The ground-state spin of spins 1/2 and 1 on a heptagonal bipyramid

Sites 1…7 have spin s = 1; sites 8, 9 have spin s = 1/2. H = Σ J Sᵢ·Sⱼ over 21 bonds:
J = 2 on 1–8, 1–9, 2–8, 2–9, 3–8, 3–9, 4–8, 4–9, 5–8, 5–9, 6–8, 6–9, 7–8, 7–9
J = 1 on 1–2, 1–7, 2–3, 3–4, 4–5, 5–6, 6–7
Without diagonalizing, which total spin from 0 to 8 has the least energy E(S)? M is the total Sᶻ.

Bounds are rounded outwards (lower ones down, upper ones up). Differences and the percentage come from the printed bounds.

Lieb–Mattis fails on the loop 1–2–8–1, with its 3 antiferromagnetic bonds. A best collinear state turns 2, 3, 5, 7 down and frustrates 1–8, 1–9, 2–3, 4–8, 4–9, 6–8, 6–9, for an energy −21 + 2×7 = −7 and |M| = 0. Others tie with it at |M| = 2, 4 and 6.

S(A) sums the spins on the sites A, and a ⊗ b → c gives the sizes of two spins and of their sum. In a coupled state Sᵢ acts as gᵢS(A) (projection theorem), with g = 1 at first. Joining A to B adds the energy K times the product S(A)·S(B), where K = Σ J gᵢgⱼ over the bonds between them:
  Align S(1,6) to 2: g = 1/2.
  Align S(2,7) to 2: g = 1/2.
  Align S(3,5) to 2: g = 1/2.
  Align S(8,9) to 1: g = 1/2.
  S(3,5) with S₄, 2 ⊗ 1 → 1: product (2 − 6 − 2)/2 = −3, K = 2×1×(1/2) = 1, energy −3; g scales by (6 − 3)/2 = 3/2 and −1/2.
  S(1,6) with S(2,7), 2 ⊗ 2 → 2: product (6 − 6 − 6)/2 = −3, K = 3×1×(1/2)×(1/2) = 0.75, energy −2.25; g scales by 1/2 and 1/2.
  S(1,2,6,7) with S(3,4,5), 2 ⊗ 1 → 3: product (12 − 6 − 2)/2 = 2, K = 2×1×(1/4)×(3/4) = 0.375, energy 0.75; g scales by (6 + 2)/12 = 2/3 and 1/3.
  S(1…7) with S(8,9), 3 ⊗ 1 → 2: product (6 − 12 − 2)/2 = −4, K = 8×2×(1/6)×(1/2) + 4×2×(1/4)×(1/2) + 2×2×(−1/6)×(1/2) = 2, energy −8.
So min E ≤ −3 − 2.25 + 0.75 − 8 = −12.5, with S = 2. A matrix-product state certifies E(2) ≤ −13.528. Any sector with a lower bound above that is out.

Split H − 14M into solvable pieces and their symmetry images, whose minima add up to a lower bound. M′ is a piece's own M:
  S₁·S₂ − 2M′ is least at 1 ⊗ 1 → 1: −1 − 2×1 = −3; likewise S₁·S₇, S₂·S₃, S₃·S₄, S₄·S₅, S₅·S₆ and S₆·S₇
  0.4 S(8,9)·S(1,2,3,4,6) − 2M′ is least at 1 ⊗ 5 → 4: 0.4×(−6) − 2×4 = −10.4 [7 images]
Bonds in several pieces get their full J: 5×0.4 = 2 on 1–8 (and bonds equivalent by symmetry). The pieces' fields total 7×2 = 14 on every site. The sum is −7×3 − 7×10.4 = −93.8, so at M = S, E(S) ≥ −93.8 + 14S. That reaches −13.528 at S ≈ 5.73, and excludes S ≥ 6.

A moment bound minimizes ⟨H⟩ requiring only ⟨O†O⟩ ≥ 0 for spin polynomials O of a given degree (at degree 3, scalars and vectors on connected sites), and that S² acts as S(S+1) in the moments used. Optimality adds two facts about a sector's lowest state: ⟨[H, Sᵢ·Sⱼ×Sₖ]⟩ = 0, and ⟨[O, [H, O]]⟩ ≥ 0 for O = Σ c Sᵢ·Sⱼ. Certified bounds on E(S) (costs are for S = 2), with a dash where one wasn't run:
S | multiplets | degree 1 (5 moments, <0.1 s) ≥ | degree 2 (48, <0.1 s) ≥ | + optimality (48, 0.1 s) ≥ | + degree 3 (234, 0.9 s) ≥ | trial ≤
0 | 127 | −17.799 | −13.117 | – | – | –
1 | 323 | −20.825 | −13.997 | −13.909 | −13.612 | −13.391
2 | 385 | −22.351 | −14.211 | −14.092 | −13.804 | −13.528
3 | 322 | −23.282 | −13.793 | −13.683 | −13.419 | −13.145
4 | 203 | −23.653 | −12.769 | – | – | –
5 | 97 | −23.473 | −11.166 | – | – | –
The spins not listed are already excluded.

Degree 1 removes none; degree 2 removes S = 0, 4 and 5; optimality removes none; degree 3 removes S = 3. E(2) is enclosed to 0.276 (2.0% of 13.528). The bounds don't decide between S = 1 and 2. The trial energy for S = 1 is 0.137 above that for 2, and E(1) is enclosed to 0.221.

Uncertified mean ⟨Sᶻᵢ⟩ at M = S = 2 in the last relaxation (trial state in brackets): 0.38 (0.38) on {1…7}, −0.33 (−0.33) on {8,9}.